Which orbitals give the best lower bound from a few operators: the out-of-plane π electrons of propynal with its C1–C2 bond stretched to 2.45 Å

Propynal (C₃H₂O, SMILES C#CC=O, with its heavy atoms numbered from the left), with its C1–C2 bond stretched from 1.20 to 2.45 Å. Bond lengths in Å: C2–C3 1.43; C3–O 1.20. We keep 4 electrons in 4 atom-centred combinations of RHF/6-31G* orbitals, and freeze the other 24. They are 1 = p(C1), 2 = p(C2), 3 = p(C3), 4 = p(O).

Let a_p and b_p remove an up and a down electron from orbital p, and E_pq = a_p†a_q + b_p†b_q. Then H = Σ h_pq E_pq + ½ Σ (pq|rs) (E_pq E_rs − δ_qr E_ps) is defined by these rounded integrals, with h_pq = h_qp and (pq|rs) = (qp|rs) = (rs|pq). Any others are set to zero. That can drop small repulsion integrals. With that and the rounding, this H is only a model of the active space. Energies are in millihartree.
h11 = −528, h22 = −1360, h33 = −1430, h44 = −1601, h12 = −20, h13 = 6, h14 = 1, h23 = −117, h24 = 9, h34 = −163
(11|11) = 609, (11|22) = 205, (11|33) = 133, (11|44) = 112, (22|22) = 597, (22|33) = 322, (22|44) = 218, (33|33) = 649, (33|44) = 381, (44|44) = 810
(23|23) = 5, (34|34) = 7
(11|12) = −6, (11|23) = −2, (22|12) = −5, (22|23) = −2, (22|24) = 7, (22|34) = −5, (33|12) = −2, (33|23) = −10, (33|34) = −4, (44|23) = −9, (44|24) = 8, (44|34) = −8

E₀ is the lowest energy of this finite-basis H for 4 electrons with total spin 0. ⟨H⟩ is linear in the moments γ_pq = ⟨E_pq⟩ and Γ(pq|rs) = ⟨E_pq E_rs⟩ − δ_qr γ_ps, the spin-free one- and two-electron reduced density matrices (RDMs). As H is real, we can take the state to be real, with γ_pq = γ_qp and Γ(pq|rs) = Γ(rs|pq) = Γ(qp|sr). Minimizing ⟨H⟩ over all values of the moments that meet a chosen set of necessary conditions is a semidefinite program, and gives a lower bound (the variational 2-RDM method, or bootstrap).

Our operators are the excitations E_pq, the triplet excitations M_pq = √6 b_p†a_q, the singlet pairs S_pq = b_q a_p + b_p a_q, the triplet pairs T_pq = √6 a_q a_p, the hole pairs S† and T†, and c_p = √2 a_p and c†. The square roots only clear fractions. Averaging a state over all directions of its spin leaves γ and Γ unchanged, so we always do so, for trial states too. Then γ and Γ determine the averages of our operators' products. Normal ordering gives
⟨S_pq†S_rs⟩ = Γ(pr|qs) + Γ(ps|qr)
⟨T_pq†T_rs⟩ = Γ(pr|qs) − Γ(ps|qr)
For holes, add 2δ_pq w_rs + 2δ_rs w_pq − δ_ps w_rq − δ_rq w_ps to each Γ(pq|rs), where w = δ − γ.

The N-representability conditions that we impose are:
- Sum rules, two for the number of electrons and one for the total spin: Σ γ_pp = 4, Σ_r Γ(pq|rr) = 3γ_pq and Σ_r Γ(pr|rq) = 0.
- Box bounds: 0 ≤ γ_pp ≤ 2, 0 ≤ Γ(pp|qq) ≤ 4, and any other γ is within ±1 and Γ within ±2.
- ⟨A†A⟩ ≥ 0 for each single operator A above.
- The square O†O has ⟨O†O⟩ ≥ 0 for every real combination O of the operators in a chosen basis, so that their moment matrix ⟨A†B⟩ is positive semidefinite. It has a block for each type of operator, and the constant 1 counts as type E. Complete blocks give the P (S, T), Q (S†, T†) and G (E, M) conditions.

This H is small enough to diagonalize, so we do that first. To make a trial state, we take the main kets of the exact lowest state, and optimize and round their amplitudes. This trial state, which we don't normalize, gives an upper bound. In its kets, pq creates the singlet pair a_p†b_q† + a_q†b_p†, and pp creates a_p†b_p†.
ψ = 100|22 44⟩ + 77|22 34⟩ + 61|23 44⟩ − 42|24 33⟩ + 27|22 33⟩ + 19|33 44⟩ + 8|12 34⟩ + 8|12 44⟩ + 4|13 44⟩ + 3|12 33⟩ − 3|14 33⟩ − 2|14 22⟩
Its energy is U ≈ −4089.247, and its correlation energy, counted from the determinant of its most occupied natural orbitals, is 21. The orbitals hold 0.01, 1.65, 0.84 and 1.50 electrons. By the gap we mean U minus the lower bound, and by a gain or loss a rise or fall of the lower bound. We also solve with complete blocks beforehand, and use that bound and E₀ to judge our progress and decide when to stop.

We start with these operators in the basis:
Complete blocks: E, M, S
The bound is then −4096.97.

A complete block is the same condition in any orbitals, but a few operators are not, and nor are the box bounds. We add up to 16 operators in these orbitals, and then start again in localized orbitals and delocalized orbitals that span the same space. To set that budget, we made a first run in each set of orbitals, not shown here. Each could go past 16 operators while its gap was still large, but had to stop once it had 28 or more. They added 6, 6 and 7 respectively. We took the smallest number, but at least 16. At each step we look for single operators or small groups that would rule out the current minimizer, and shortlist them, mainly by cheap estimates that use ψ. We try each candidate by solving again, and keep the one that raises the bound most per operator. Those that we show or work through are picked afterwards: the winner, and a sample that favours large gains and violations. Choices are made before rounding, and ties or very near ties are broken arbitrarily. Gains, losses and computed bounds follow from the rounded gaps, so a very small gain or loss shows as zero. Moments, matrix entries, weights and other diagnostics are each rounded from unrounded values, so they can disagree in the last digits, or show as zero when small. Numbers are computed in floating point unless they are called proved. Proved bounds are rounded outwards, and the windows between them come from the printed numbers, as do percentages. By the minimizer we mean the optimal moments, taken near their analytic centre if they aren't unique.

The dual solution is a certificate: it writes ⟨H⟩ as the bound plus nonnegative terms, such as weighted squares. A term's slack is its value in ψ, so the slacks add up to the gap and show where the bound, or ψ, falls short. In a tight certificate, an operator's square can therefore have a large weight only if the operator nearly annihilates ψ. A certificate's split into squares isn't unique, so squares that we quote in different places can come from different splits. If a square averages to −v at the minimizer, forcing it up to zero should raise the bound by about kv²/2, where k is its stiffness. A new operator often gains more than that, since it allows other squares too. One extra solve gives the stiffness of every square: 1/k = gᵀ(∇²Φ)⁻¹g, where g is the gradient of that average with respect to the independent moments, and Φ = −μ Σ log det is the interior-point solver's barrier, summed over the blocks and scalar inequalities, at the central path's point with μ = gap/200.

Step 1. The gap is 7.72. We try 22 candidates, and show 6.
Terms with most slack, taking at most one from each block: the square of E44 + 0.34 E33 − 0.25 E43 − 1.45 + … with weight 273 has 3.8; the square of S22† with weight 29 has 1.4; the square of S33 − 0.88 S34 − 0.83 S23 + 0.44 S44 + … with weight 33 has 0.8.
The off-diagonal moments that lower the minimizer's energy most, relative to ψ, are γ23 = 0.619 (0.615 in ψ; coefficient −234 in ⟨H⟩, counting every term with this moment), Γ(34|43) = −0.03 (0.01 in ψ; coefficient 7 in ⟨H⟩) and Γ(34|34) = 0.126 (0.160 in ψ; coefficient 7 in ⟨H⟩).
add | lowest eigenvector of the enlarged matrix | eigenvalue −v | eigenvector's square in ψ | k | kv²/2 | gain
S22†, S24† | S22† − 0.3 S24† | −0.022 | 0.0090 | 6200 | 1.5 | 1.07
S22†, S34†, S44† | 0.7 S44† + 0.6 S22† + 0.3 S34† | −0.082 | 0.0058 | 1800 | 6.1 | 5.86
S24†, S44† | 0.9 S44† − 0.4 S24† | −0.026 | 0.0090 | 3400 | 1.1 | 1.16
S34†, S44† | S44† + 0.3 S34† | −0.044 | 0.0010 | 5600 | 5.4 | 4.44
T12, T14 | 0.9 T12 − 0.5 T14 | −0.012 | 0.0041 | 4600 | 0.33 | 0.48
T23†, T34† | 0.9 T34† − 0.5 T23† | −0.012 | 0.0041 | 4600 | 0.33 | 0.48
We keep S34† and S44†. To see why S44† and S34† go together, note that S44†|22 33⟩ = −S34†|22 34⟩. These kets have amplitudes 27 and 77 in ψ, so they cancel in S44† + 0.35 S34†. Its square averages to 0.00004 in ψ, against 0.087 for S44† alone. The new certificate has S34† in the square of S44† + 0.34 S34†, with weight 145, and its cross terms with S34† supply −198 of the coefficient −326 of γ34 in ⟨H⟩.

Step 2. The gap is 3.28. We try 20 candidates, and show 7.
Terms with most slack: the square of E33 + 0.55 E44 + 0.44 E23 − 1.44 + … with weight 130 has 2.0; the square of S34 − 0.95 S33 + 0.83 S23 − 0.52 S44 + … with weight 45 has 0.5.
Off the diagonal, the energy is lowered most by γ13 = 0.030 (0.043 in ψ; coefficient 12 in ⟨H⟩) and Γ(23|23) = 0.082 (0.111 in ψ; coefficient 5 in ⟨H⟩).
add | eigenvector | −v | in ψ | k | kv²/2 | gain
S14† | 0.9 S44† + 0.3 S34† − 0.05 S14† | −0.0012 | 0.0015 | 44000 | 0.03 | 0.07
S22† | 0.8 S22† + 0.5 S44† + 0.3 S34† | −0.048 | 0.0064 | 830 | 1.0 | 1.42
S23† | S44† + 0.2 S23† + 0.1 S34† | −0.0026 | 0.00079 | 7500 | 0.03 | 0.06
S33† | 0.8 S34† + 0.6 S33† + 0.06 S44† | −0.016 | 0.0015 | 9700 | 1.2 | 0.77
T12, T14 | 0.8 T12 − 0.6 T14 | −0.017 | 0.0057 | 3800 | 0.55 | 0.44
T12, T14, T34 | 0.7 T12 − 0.7 T14 + 0.06 T34 | −0.020 | 0.0018 | 3500 | 0.70 | 0.47
T23†, T34† | 0.8 T34† − 0.6 T23† | −0.017 | 0.0057 | 3800 | 0.55 | 0.44
We keep S22†, which puts a singlet pair into p(C2). Note that S22†|33 44⟩ = −S34†|22 34⟩. These kets have amplitudes 19 and 77 in ψ, so they cancel in S22† + 0.25 S34†. Its square averages to 0.0072 in ψ, against 0.048 for S22† alone. The new certificate has S22† in the square of S22† + 0.76 S44† + 0.49 S34†, with weight 43.

Step 3. The gap is 1.857. We try 22 candidates, and show 11.
Slack in each block or other part of the certificate, leaving out any that rounds to zero: single operators 0.02, E 0.82, M 0.51, S 0.17, S† 0.34.
(a) The minimizer has Γ(12|21) = 0.021 (0.011 in ψ; coefficient 0 in ⟨H⟩), Γ(12|41) = −0.012 (−0.004 in ψ; coefficient 0 in ⟨H⟩), Γ(11|24) = 0.006 (−0.001 in ψ; coefficient 0 in ⟨H⟩), Γ(11|22) = 0.021, Γ(11|44) = 0.030 and Γ(14|41) = −0.003. For O = T12 − 0.5 T14,
⟨O†O⟩ = [Γ(11|22) − Γ(12|21)] + 0.25[Γ(11|44) − Γ(14|41)] − [Γ(11|24) − Γ(12|41)] = 0.0000 + 0.0083 − 0.0180 = −0.0097, against 0.0042 in ψ.
Adding T12 and T14 would give the enlarged matrix the lowest eigenvalue −0.0084, whose eigenvector's square has stiffness 12000, which suggests a gain of 0.42. They gain 0.431.
(b) The minimizer has γ33 = 0.850 (0.841 in ψ). For A = S33†, B = S34† and C = S23†,
⟨A†A⟩ = 4 − 4γ33 + 2Γ(33|33) = 1.143
⟨A†B⟩ = −2γ34 + 2Γ(33|34) = −0.902, ⟨B†B⟩ = 2 − γ33 − γ44 + Γ(33|44) + Γ(34|43) = 0.702
⟨A†C⟩ = −2γ23 + 2Γ(23|33) = −0.719, ⟨B†C⟩ = −γ24 + Γ(23|34) + Γ(24|33) = 0.544, ⟨C†C⟩ = 2 − γ22 − γ33 + Γ(22|33) + Γ(23|32) = 0.47
So O = A + 0.9B + 0.5C has ⟨O†O⟩ = −0.024, against 0.0003 in ψ.
Adding S23† and S33† would give eigenvalue −0.017 and stiffness 5800, so we expect 0.84. They gain 1.220, and separately they gain 0.374 and 0.244.
(c) The minimizer has Γ(22|22) = 1.27 (1.31 in ψ). For A = S22†, B = S34† and C = S13†,
⟨A†A⟩ = 4 − 4γ22 + 2Γ(22|22) = 0.036
⟨A†B⟩ = 2Γ(23|24) = −0.158, ⟨B†B⟩ = 2 − γ33 − γ44 + Γ(33|44) + Γ(34|43) = 0.70
⟨A†C⟩ = 2Γ(12|32) = 0.092, ⟨B†C⟩ = −γ14 + Γ(13|34) + Γ(14|33) = 0.10, ⟨C†C⟩ = 2 − γ11 − γ33 + Γ(11|33) + Γ(13|31) = 1.13
So O = A + 0.2B − 0.1C has ⟨O†O⟩ = −0.010, against 0.0024 in ψ.
Adding S13† would give eigenvalue −0.011 and stiffness 9900, so we expect 0.60. It gains 0.689.
Gains from other candidates: S12† → 0.661; S14† → 0.427; S33† → 0.244; T12, T14 and T34 → 0.500; T12 and T24 → 0.053; T13†, T23† and T34† → 0.493; T14† and T34† → 0.088; T23† and T34† → 0.431.
We keep S13†, which puts a singlet pair into p(C1) and p(C3). The new certificate has S13† in the square of S22† + 0.29 S34† + 0.16 S44† − 0.07 S13†, with weight 88.

Step 4. The gap is 1.168. We try 22 candidates, and show 10.
(a) The minimizer has γ33 = 0.847 (0.841 in ψ). For A = S33†, B = S34† and C = S23†,
⟨A†A⟩ = 4 − 4γ33 + 2Γ(33|33) = 1.146
⟨A†B⟩ = −2γ34 + 2Γ(33|34) = −0.901, ⟨B†B⟩ = 2 − γ33 − γ44 + Γ(33|44) + Γ(34|43) = 0.700
⟨A†C⟩ = −2γ23 + 2Γ(23|33) = −0.726, ⟨B†C⟩ = −γ24 + Γ(23|34) + Γ(24|33) = 0.551, ⟨C†C⟩ = 2 − γ22 − γ33 + Γ(22|33) + Γ(23|32) = 0.47
So O = A + 0.9B + 0.5C has ⟨O†O⟩ = −0.021, against 0.0003 in ψ.
Adding S23† and S33† would give eigenvalue −0.012 and stiffness 4300, so we expect 0.31. They gain 0.641, and separately they gain 0.117 and 0.290.
(b) The minimizer has γ33 = 0.847 (0.841 in ψ). For A = S34† and B = S33†,
⟨A†A⟩ = 2 − γ33 − γ44 + Γ(33|44) + Γ(34|43) = 0.700
⟨A†B⟩ = −2γ34 + 2Γ(33|34) = −0.9009, ⟨B†B⟩ = 4 − 4γ33 + 2Γ(33|33) = 1.146
So O = A + 0.8B has ⟨O†O⟩ = −0.0080, against 0.0025 in ψ.
Adding S33† would give eigenvalue −0.0081 and stiffness 6200, so we expect 0.20. It gains 0.290.
Gains from other candidates: S12† → 0.039; S24† → 0.039; T12 and T14 → 0.368; T12 and T23 → 0.081; T12 and T34 → 0.058; T12† and T34† → 0.058; T13† and T34† → 0.072; T23† and T34† → 0.368.
We keep S23† and S33†. The operator S33† + 1.6 S34† puts an electron into the bonding combination of p(C3) and p(O), φ3 + 1.6φ4 (where φ_p is orbital p), which already holds 1.97 electrons. So its square averages to only 0.070 in ψ, against 1.2 for S33† alone. The new certificate has S33† in the square of S34† + 0.87 S33† + 0.24 S23† + 0.11 S22† + …, with weight 71, and its cross terms with S33† supply −249 of the coefficient −326 of γ34 in ⟨H⟩.

With 6 operators added, the bound is −4089.774 and the gap is 0.527. We stop here, because little is left to gain in this way.

The sum-of-squares certificate for the conditions that we chose, rounded to rational numbers and verified in exact arithmetic, proves E₀ ≥ −4089.774. These are some of its main squares:
weight | operator | slack
66 | E33 + 0.83 E23 + 0.52 E44 − 1.87 + … | 0.10
65 | S34† + 0.91 S33† + 0.22 S23† − 0.03 S13† | 0.02
20 | S34 − 0.9 S33 + 0.84 S23 − 0.51 S24 + … | 0.06
The operator S34† + 0.6 S33† puts an electron into the bonding combination of p(O) and p(C3), φ4 + 0.6φ3, which already holds 1.97 electrons. So its square averages to only 0.037 in ψ, against 0.70 for S34† alone.

With the trial state, we have proved −4089.774 ≤ E₀ ≤ −4089.246, a window of 0.528, or 2.5% of ψ's correlation energy. Our earlier diagonalization gave E₀ ≈ −4089.477, so the lower bound is off by 0.297 and the upper by 0.231.

Now take localized orbitals. In terms of the first set of orbitals χ, they are:
1 = π(C3–O) ≈ −0.09χ2 + 0.48χ3 + 0.87χ4
2 = π(C2–C3) ≈ 0.08χ1 + 0.91χ2 + 0.39χ3 − 0.12χ4
3 = π*(C2–C3–O) ≈ 0.40χ2 − 0.78χ3 + 0.47χ4
4 = p(C1) ≈ χ1 − 0.07χ2
The integrals are rounded afresh, so E₀ may change a little:
h11 = −1687, h22 = −1441, h33 = −1259, h44 = −531, h12 = −74, h13 = −26, h14 = −17, h23 = 57, h24 = 52, h34 = −15
(11|11) = 635, (11|22) = 268, (11|33) = 474, (11|44) = 118, (22|22) = 509, (22|33) = 373, (22|44) = 195, (33|33) = 511, (33|44) = 144, (44|44) = 606
(12|12) = 13, (13|13) = 120, (23|23) = 77, (24|24) = 4
(11|12) = −11, (11|13) = 113, (11|14) = 13, (11|23) = −81, (11|24) = −12, (11|34) = 8, (22|12) = 2, (22|13) = −52, (22|14) = 2, (22|23) = 72, (22|24) = −28, (22|34) = −9, (33|12) = 21, (33|13) = −24, (33|14) = 6, (33|23) = −62, (33|24) = −19, (33|34) = 2, (44|12) = −4, (44|13) = −11, (44|14) = −9, (44|23) = 28, (44|24) = 26, (44|34) = −4
(12|13) = −32, (12|23) = −17, (13|14) = 5, (13|23) = 2, (13|24) = 3, (13|34) = 3, (23|24) = −5, (23|34) = −6

As before, we first diagonalize H, solve with complete blocks, and make a trial state:
ψ = 500|11 22⟩ − 61|22 33⟩ − 39|11 33⟩ − 14|13 22⟩ − 5|11 23⟩ − 5|12 33⟩ − 4|22 34⟩ + 3|11 34⟩ − 2|13 24⟩
Its energy is U ≈ −4086.708, and its correlation energy, counted from its first ket, is 21. The orbitals hold 1.97, 1.99, 0.04 and 0.00 electrons.

With the same starting basis, the bound is −4094.66.

Step 1. The gap is 7.95. We try 16 candidates, and show 7.
Slack by part: E 5.6, M 1.5, S 0.9.
add | eigenvector | −v | in ψ | k | kv²/2 | gain
S11†, S13† | 0.8 S13† + 0.6 S11† | −0.012 | 0.0079 | 7500 | 0.54 | 0.87
S11†, S22†, S33† | 0.7 S11† + 0.7 S22† + 0.2 S33† | −0.14 | 0.010 | 570 | 5.6 | 6.74
S11†, S33† | S11† + 0.1 S33† | −0.058 | 0.0029 | 1800 | 3.0 | 3.48
S22†, S23† | 0.7 S23† + 0.7 S22† | −0.015 | 0.0083 | 4500 | 0.51 | 0.67
S22†, S33† | S22† + 0.1 S33† | −0.057 | 0.012 | 1300 | 2.1 | 2.19
T14, T24 | 0.7 T24 − 0.7 T14 | −0.014 | 0.0005 | 3400 | 0.33 | 0.44
T13†, T23† | 0.7 T13† + 0.7 T23† | −0.014 | 0.0005 | 3400 | 0.33 | 0.44
We keep S11†, S22† and S33†. Note that S11†|22 33⟩ = S33†|11 22⟩. These kets have amplitudes −61 and 500 in ψ, so they cancel in S11† + 0.12 S33†. Its square averages to 0.00052 in ψ, against 0.059 for S11† alone. The new certificate has S33† in the square of S11† + 0.56 S22† + 0.17 S33†, with weight 100, and its cross terms with S33† supply 69 of the coefficient 120 of Γ(13|13) in ⟨H⟩.

Step 2. The gap is 1.205. We try 22 candidates, and show 11.
Slack by part: single operators 0.01, E 0.77, M 0.30, S 0.09, S† 0.04.
Terms with most slack: the square of E11 + 0.84 E33 − 0.6 E23 − 2.69 + … with weight 112 has 0.65; the square of M21 + 0.82 M12 + 0.8 M13 + 0.66 M23 + … with weight 31 has 0.18.
(a) The minimizer has Γ(22|34) = 0.013 (0.004 in ψ; coefficient −18 in ⟨H⟩) and Γ(24|42) = 0.004 (0.000 in ψ; coefficient 4 in ⟨H⟩). For A = T24 and B = T23,
⟨A†A⟩ = Γ(22|44) − Γ(24|42) = 0
⟨A†B⟩ = Γ(22|34) − Γ(23|42) = 0.020, ⟨B†B⟩ = Γ(22|33) − Γ(23|32) = 0.09
So O = A − 0.2B has ⟨O†O⟩ = −0.0044, against 0.0018 in ψ.
Adding T23 and T24 would give eigenvalue −0.0042 and stiffness 13000, so we expect 0.11. They gain 0.111.
(b) The minimizer has γ33 = 0.048 (0.043 in ψ) and Γ(13|31) = −0.0127 (−0.0108 in ψ; coefficient 120 in ⟨H⟩). For A = S13† and B = S11†,
⟨A†A⟩ = 2 − γ11 − γ33 + Γ(11|33) + Γ(13|31) = 0.0014
⟨A†B⟩ = −2γ13 + 2Γ(11|13) = −0.0177, ⟨B†B⟩ = 4 − 4γ11 + 2Γ(11|11) = 0.062
So O = A + 0.3B has ⟨O†O⟩ = −0.0036, against 0.00058 in ψ.
Adding S13† would give eigenvalue −0.0046 and stiffness 24000, so we expect 0.25. It gains 0.392.
(c) The minimizer has γ33 = 0.048 (0.043 in ψ). For A = T13†, B = T23† and C = T14†,
⟨A†A⟩ = 6 − 3γ11 − 3γ33 + Γ(11|33) − Γ(13|31) = 0
⟨A†B⟩ = −3γ12 + Γ(12|33) − Γ(13|32) = −0.009, ⟨B†B⟩ = 6 − 3γ22 − 3γ33 + Γ(22|33) − Γ(23|32) = 0.010
⟨A†C⟩ = −3γ34 + Γ(11|34) − Γ(13|41) = −0.020, ⟨B†C⟩ = Γ(12|43) − Γ(13|42) = 0.000, ⟨C†C⟩ = 6 − 3γ11 − 3γ44 + Γ(11|44) − Γ(14|41) = 0.09
So O = A + 0.5B + 0.2C has ⟨O†O⟩ = −0.011, against 0.0014 in ψ.
Adding T13†, T14† and T23† would give eigenvalue −0.0084 and stiffness 10000, so we expect 0.35. They gain 0.386.
Gains from other candidates: S24† → 0.018; S34† → 0.138; T12 and T24 → 0.012; T14, T23 and T24 → 0.386; T14 and T24 → 0.168; T24 and T34 → 0.024; T12† and T13† → 0.024; T13† and T14† → 0.111.
We keep S13†, which puts a singlet pair into π(C3–O) and π*(C2–C3–O). Since S13† puts an electron into the nearly full π(C3–O), it nearly annihilates ψ, and its square averages to only 0.0033 there. The new certificate has S13† in the square of S13† + 0.37 S11† − 0.1 S22† + …, with weight 165.

Step 3. The gap is 0.813. We try 20 candidates, and show 9.
Terms with most slack: the square of E23 − 0.8 E11 − 0.61 E33 + 1.94 + … with weight 67 has 0.29; the square of M13 + 0.96 M21 + 0.84 M12 − 0.48 M24 + … with weight 18 has 0.13; the square of S33 − 0.18 S34 + 0.14 S44 + 0.12 S11 + … with weight 58 has 0.10.
add | eigenvector | −v | in ψ | k | kv²/2 | gain
S12† | 0.6 S13† − 0.5 S12† − 0.4 S11† − 0.4 S22† + … | −0.0021 | 0.00021 | 46000 | 0.10 | 0.159
S14† | 0.7 S13† + 0.6 S11† + 0.3 S22† + 0.2 S14† + … | −0.00089 | 0.00057 | 47000 | 0.019 | 0.062
S23† | 0.7 S23† + 0.6 S22† + 0.3 S11† + 0.3 S13† + … | −0.0060 | 0.00005 | 10000 | 0.18 | 0.321
S34† | 0.9 S11† − 0.3 S22† + 0.2 S13† + 0.05 S34† + … | −0.0029 | 0.0019 | 16000 | 0.067 | 0.126
T14, T23, T24 | 0.9 T24 − 0.5 T14 − 0.2 T23 | −0.0062 | 0.00072 | 11000 | 0.21 | 0.255
T23, T24 | T24 − 0.2 T23 | −0.0025 | 0.0010 | 19000 | 0.059 | 0.060
T24, T34 | 0.9 T24 + 0.3 T34 | −0.0018 | 0.00034 | 26000 | 0.042 | 0.044
T13†, T14†, T23† | 0.9 T13† + 0.5 T23† + 0.2 T14† | −0.0062 | 0.00072 | 11000 | 0.21 | 0.255
T13†, T23† | 0.9 T13† + 0.5 T23† | −0.0039 | 0.00052 | 12000 | 0.091 | 0.123
We keep S23†, which puts a singlet pair into π(C2–C3) and π*(C2–C3–O). Since S23† puts an electron into the nearly full π(C2–C3), it nearly annihilates ψ, and its square averages to only 0.0005 there. The new certificate has S23† in the square of S13† + 0.66 S23† + 0.62 S11† + 0.44 S22† + …, with weight 104, and its cross terms with S23† supply 122 of the coefficient 144 of Γ(22|23) in ⟨H⟩.

Step 4. The gap is 0.492. We try 19 candidates.
Terms with most slack: the square of E23 − 0.99 E34 − 0.7 E11 + 1.92 + … with weight 67 has 0.15; the square of S33 − 0.12 S34 + 0.12 S11 + 0.11 S24 + … with weight 69 has 0.10.
As a check, we then solve for each operator not yet in block S†, with these gains: S12† → 0.018; S14† → 0.115; S24† → 0.022; S34† → 0.209; S44† → 0.008.
The best of these is also the best of our candidates. We keep S34†, which puts a singlet pair into π*(C2–C3–O) and p(C1). The new certificate has S34† in the square of S11† + 0.49 S13† − 0.18 S22† + 0.03 S34† + …, with weight 115, and its cross terms with S34† supply −2.1 of the coefficient −10 of Γ(23|24) in ⟨H⟩.

With 6 operators added, the bound is −4086.991 and the gap is 0.283. We stop here, because little is left to gain in this way.

The sum-of-squares certificate for the conditions that we chose, rounded to rational numbers and verified in exact arithmetic, proves E₀ ≥ −4086.991. These are some of its main squares:
weight | operator | slack
118 | S11† + 0.24 S22† + 0.14 S33† + … | 0.009
104 | E23 − 0.45 E11 − 0.4 E33 + 1.43 + … | 0.061
35 | S33 − 0.22 S34 − 0.14 S24 + 0.12 S11 + … | 0.049

With the trial state, we have proved −4086.991 ≤ E₀ ≤ −4086.707, a window of 0.284, or 1.4% of ψ's correlation energy. Our earlier diagonalization gave E₀ ≈ −4086.749, so the lower bound is off by 0.242 and the upper by 0.042.

Now take delocalized orbitals. In terms of the first set of orbitals χ, they are:
1 = p(C2) + p(C3) + p(O) ≈ 0.34χ2 + 0.61χ3 + 0.72χ4
2 = p(C2) − p(O) ≈ 0.08χ1 + 0.85χ2 + 0.13χ3 − 0.51χ4
3 = p(C1) ≈ 0.99χ1 − 0.11χ3 + 0.08χ4
4 = p(C2) − p(C3) + p(O) ≈ −0.11χ1 + 0.41χ2 − 0.78χ3 + 0.47χ4
The integrals are rounded afresh, so E₀ may change a little:
h11 = −1696, h22 = −1432, h33 = −544, h44 = −1246, h12 = 57, h13 = 9, h14 = 2, h23 = 60, h24 = 56, h34 = −97
(11|11) = 502, (11|22) = 366, (11|33) = 136, (11|44) = 464, (22|22) = 444, (22|33) = 184, (22|44) = 377, (33|33) = 592, (33|44) = 156, (44|44) = 501
(12|12) = 111, (13|13) = 3, (14|14) = 110, (23|23) = 5, (24|24) = 84, (34|34) = 13
(11|12) = −92, (11|13) = 4, (11|14) = 18, (11|23) = −28, (11|24) = −77, (11|34) = 43, (22|12) = 36, (22|13) = −3, (22|14) = 33, (22|23) = −19, (22|24) = 46, (22|34) = 16, (33|12) = 26, (33|13) = 4, (33|14) = 2, (33|23) = 30, (33|24) = 25, (33|34) = −54, (44|12) = −27, (44|13) = −8, (44|14) = −48, (44|23) = −24, (44|24) = −39, (44|34) = 42
(12|13) = −14, (12|14) = −51, (12|23) = 7, (12|24) = 86, (12|34) = −13, (13|14) = 16, (13|24) = −8, (14|23) = −4, (14|24) = −15, (14|34) = −6, (23|24) = 6, (23|34) = −7, (24|34) = −15

As before, we first diagonalize H, solve with complete blocks, and make a trial state:
ψ = 200|11 22⟩ − 20|22 44⟩ − 19|11 44⟩ − 6|14 22⟩ − 4|12 44⟩ − 3|22 34⟩ − 2|12 34⟩ − |14 23⟩
Its energy is U ≈ −4088.504, and its correlation energy, counted from its first ket, is 21. The orbitals hold 1.98, 1.98, 0.00 and 0.04 electrons.

With the same starting basis, the bound is −4096.24.

Step 1. The gap is 7.74. We try 17 candidates, and show 7.
Slack by part: single operators 0.1, E 5.3, M 2.1, S 0.2.
Terms with most slack: the square of E24 − 0.77 E11 + 0.63 E12 + 1.47 + … with weight 118 has 4.5; the square of M24 + 0.99 M44 − 0.86 M21 + 0.6 M12 + … with weight 8.2 has 1.0.
Off the diagonal, the energy is lowered most by Γ(24|24) = −0.27 (−0.19 in ψ; coefficient 84 in ⟨H⟩), Γ(14|14) = −0.26 (−0.20 in ψ; coefficient 110 in ⟨H⟩) and Γ(12|12) = −0.02 (0.02 in ψ; coefficient 111 in ⟨H⟩).
add | eigenvector | −v | in ψ | k | kv²/2 | gain
S11†, S22†, S44† | 0.7 S22† + 0.7 S11† + 0.2 S44† | −0.13 | 0.010 | 520 | 4.4 | 5.54
S11†, S34†, S44† | S11† + 0.1 S44† + 0.05 S34† | −0.024 | 0.0048 | 1900 | 0.55 | 1.06
S11†, S44† | S11† + 0.1 S44† | −0.019 | 0.0059 | 1600 | 0.29 | 0.51
S14†, S22† | 0.9 S14† + 0.3 S22† | −0.0047 | 0.00044 | 8900 | 0.10 | 0.24
S22†, S44† | S22† + 0.1 S44† | −0.020 | 0.0076 | 1500 | 0.30 | 0.55
T23, T24 | T23 − 0.2 T24 | −0.0039 | 0.00052 | 14000 | 0.11 | 0.20
T13†, T14† | T14† + 0.2 T13† | −0.0039 | 0.00052 | 14000 | 0.11 | 0.20
We keep S11†, S22† and S44†. Note that S11†|22 44⟩ = S44†|11 22⟩. These kets have amplitudes −20 and 200 in ψ, so they cancel in S11† + 0.1 S44†. Its square averages to 0.0018 in ψ, against 0.041 for S11† alone. The new certificate has S44† in the square of S11† + 0.81 S22† + 0.19 S44†, with weight 55, and its cross terms with S44† supply 34 of the coefficient 84 of Γ(24|24) in ⟨H⟩.

Step 2. The gap is 2.202. We try 22 candidates, and show 8.
Terms with most slack: the square of E11 + 0.9 E44 − 0.68 E24 − 3.03 + … with weight 115 has 0.9; the square of M14 − 0.74 M22 + 0.51 M11 + 0.5 M21 + … with weight 40 has 0.29.
add | eigenvector | −v | in ψ | k | kv²/2 | gain
S13† | 0.8 S11† + 0.6 S22† + 0.1 S44† + 0.1 S13† | −0.00039 | 0.0015 | 46000 | 0.003 | 0.012
S14† | 0.8 S14† + 0.5 S22† + 0.3 S11† + 0.06 S44† | −0.0061 | 0.00059 | 7200 | 0.13 | 0.409
S34† | 0.8 S11† + 0.5 S22† + 0.1 S44† + 0.07 S34† | −0.0095 | 0.0045 | 7700 | 0.35 | 0.611
T12, T23 | T23 − 0.009 T12 | −0.00049 | 0.0024 | 33000 | 0.004 | 0.012
T23, T24 | T23 − 0.3 T24 | −0.0076 | 0.0020 | 10000 | 0.29 | 0.333
T13†, T14† | T14† + 0.3 T13† | −0.0076 | 0.0020 | 10000 | 0.29 | 0.333
T13†, T14†, T23† | T14† + 0.3 T13† − 0.1 T23† | −0.0088 | 0.0020 | 11000 | 0.43 | 0.445
T14†, T23† | T14† − 0.2 T23† | −0.0038 | 0.0016 | 9700 | 0.070 | 0.109
We keep S34†. The new certificate has S34† in the square of S11† + 0.53 S22† + 0.16 S44† + 0.05 S34†, with weight 95, and its cross terms with S34† supply 17 of the coefficient 32 of Γ(13|14) in ⟨H⟩.

Step 3. The gap is 1.591. We try 22 candidates, and show 7.
add | eigenvector | −v | in ψ | k | kv²/2 | gain
S12† | 0.7 S11† − 0.7 S12† + 0.2 S22† + 0.1 S44† + … | −0.0050 | 0.0012 | 30000 | 0.38 | 0.435
S14† | 0.9 S14† + 0.3 S22† + 0.2 S11† + 0.03 S44† + … | −0.0030 | 0.00044 | 17000 | 0.077 | 0.285
T23, T24 | T23 − 0.3 T24 | −0.0051 | 0.0012 | 16000 | 0.21 | 0.203
T13†, T14† | T14† + 0.3 T13† | −0.0051 | 0.0012 | 16000 | 0.21 | 0.203
T13†, T14†, T23† | T14† + 0.2 T13† − 0.1 T23† | −0.0061 | 0.0011 | 15000 | 0.28 | 0.259
T13†, T14†, T24† | 0.9 T14† − 0.4 T24† + 0.3 T13† | −0.0078 | 0.0013 | 9100 | 0.28 | 0.336
T14†, T34† | T14† − 0.008 T34† | −0.00035 | 0.0023 | 30000 | 0.002 | 0.005
We keep S12†. The new certificate has S12† in the square of S11† + 0.45 S22† − 0.43 S12† + 0.06 S34† + …, with weight 132, and its cross terms with S12† supply −6.4 of the coefficient −16 of Γ(13|24) in ⟨H⟩.

In tables, O combines the new operators, and perhaps some already in the basis, so that its square has a negative average at the minimizer.

Steps 4 and 5, showing only what we keep:
step | gap | add | O | ⟨O†O⟩ | in ψ | gain
4 | 1.156 | S14† | S14† + 0.3 S22† | −0.0039 | 0.00045 | 0.375
5 | 0.781 | S13† | S14† + 0.3 S22† + 0.2 S13† | −0.0013 | 0.00019 | 0.192

With 7 operators added, the bound is −4089.093 and the gap is 0.589. We stop here, because little is left to gain in this way.

The sum-of-squares certificate for the conditions that we chose, rounded to rational numbers and verified in exact arithmetic, proves E₀ ≥ −4089.094. These are some of its main squares:
weight | operator | slack
96 | S11† − 0.67 S12† + 0.49 S22† + 0.16 S44† + … | 0.08
92 | E24 − 0.51 E43 + 0.47 E21 + 1.48 + … | 0.14
46 | S44 + 0.1 S11 + 0.09 S22 + 0.08 S34 + … | 0.07

With the trial state, we have proved −4089.094 ≤ E₀ ≤ −4088.504, a window of 0.590, or 2.8% of ψ's correlation energy. Our earlier diagonalization gave E₀ ≈ −4088.699, so the lower bound is off by 0.395 and the upper by 0.195.

Each set of orbitals has its own trial state, and complete blocks would leave them gaps of 0.362, 0.159 and 0.340. So to compare them, we give how far each gap is above that:
operators added, at most | atom-centred orbitals | localized orbitals | delocalized orbitals
0 | 7.36 | 7.79 | 7.40
1 | 7.36 | 7.79 | 7.40
3 | 1.495 | 1.046 | 1.862
4 | 0.806 | 0.654 | 1.251
6 | 0.165 | 0.124 | 0.441
7 | 0.165 | 0.124 | 0.249
The search in atom-centred orbitals stopped at 6 operators, so its column can't improve beyond that. The search in localized orbitals stopped at 6 operators, so its column can't improve beyond that.